The shared proton in nitrosoformaldehyde oxime

In nitrosoformaldehyde oxime (SMILES O=N/C=N\O), let x be the part of the nuclei's displacement that changes sign when the proton moves from one O to the other, and y the accompanying part that does not, in mass-weighted units of 0.381 and 0.481 √u Å. In cm⁻¹, on the whole plane,

H = −116 ∂²/∂x² − 72.8 ∂²/∂y² + V(x) + 2200(y − x²)², V = −2232.3x² + 1256.6x⁴.

The surface was fitted to MP2/def2-TZVPP energies near the valley, for |x| ≤ 1 (rms error 40 cm⁻¹); the rounded numbers define H. With other modes frozen and an approximate barrier, its splittings can be far from the molecule's. Bound the lowest levels that are even and odd in x, E₀ and E₁, and δ = E₁ − E₀. All claims are about this model, not about experiment.

Bounds, including intermediate ones, derived ones and any figure marked "at least", are rounded outwards (lower ones down, upper ones up). Percentages and values of δ come from the printed numbers.

The valley y = x² has minima of −991.4 at x = ±0.942. At each x, the motion in y is an oscillator with ground energy √(72.8·2200) ≥ 400.199. Replacing it by that number lowers H (Brattsev and Epstein's form of the Born–Oppenheimer bound). The remaining −116 d²/dx² + V has certified levels above −414.757 and −288.516, so E₀ and E₁ are at least −14.558 and 111.683.

The same oscillator state, f(x)exp(−a(y − x²)²/2) with a = √(2200/72.8), gives Born and Huang's upper bounds. Its dependence on x adds 2·116·ax² ≤ 1275.4x² to V, and the levels are at most 481.970 and 935.699. Holding the Gaussian at y = 0.32 instead turns V into 225.28 − 3640.3x² + 3456.6x⁴, and gives 322.342 and 617.798.

For a convergent lower bound, set aside 0.2 of the spring as a fixed oscillator:

2200(y − x²)² = 440(y − 0.32)² + 1760S² − (440/0.8)(x² − 0.32)², S = y − 0.32 − (x² − 0.32)/0.8.

V plus the negative term is about −20660.78 + 5750.98x² + 706.6(x² − 5.4)². So H is two oscillators, with quanta 1633.5 and 357.95, plus squares. Bazley and Fox's S² ≥ SPS, with P the projector on products of N states in x, of one parity, and L in y, and the like for the other square, leaves a finite matrix. The upper ends are Ritz values in (N + 1) × (L + 1) states. Past 8 × 6, each row is the tightest on E₀ of three sizes tried.

N × L | E₀ | E₁ | δ | time
3 × 2 | [−9440, 246] | [−7618, 427] | [−7864, 9867] | 20 ms
4 × 3 | [−5758, 230] | [−3994, 404] | [−4224, 6162] | 20 ms
6 × 4 | [208, 223] | [374, 397] | [151, 189] | 30 ms
8 × 6 | [218.8, 220.4] | [391.3, 393.2] | [170.9, 174.4] | 40 ms
8 × 11 | [220.003, 220.021] | [392.770, 392.790] | [172.749, 172.787] | 70 ms
11 × 15 | [220.01799, 220.01813] | [392.78670, 392.78684] | [172.76857, 172.76885] | 200 ms

This passes the adiabatic lower bound at 6 × 4. Relative to the zero-point energy 1210, that bound is off by 19%, Born and Huang's by 22% and the fixed Gaussian's by 8.5%. For this model of nitrosoformaldehyde oxime, the best bounds above give 172.76857 ≤ δ ≤ 172.76885. Differences of one-sided bounds are not bounds: the valley alone gives δ ≈ 126.241 (too low), Born and Huang's state gives δ ≈ 453.729 (too high) and the fixed Gaussian gives δ ≈ 295.456 (too high). E₀ lies below the saddle's energy plus the zero-point energy in y, by at least 180.

Gaps and ratios use the printed bounds unless stated. Intermediate decimals and uncertified values are each rounded from full precision.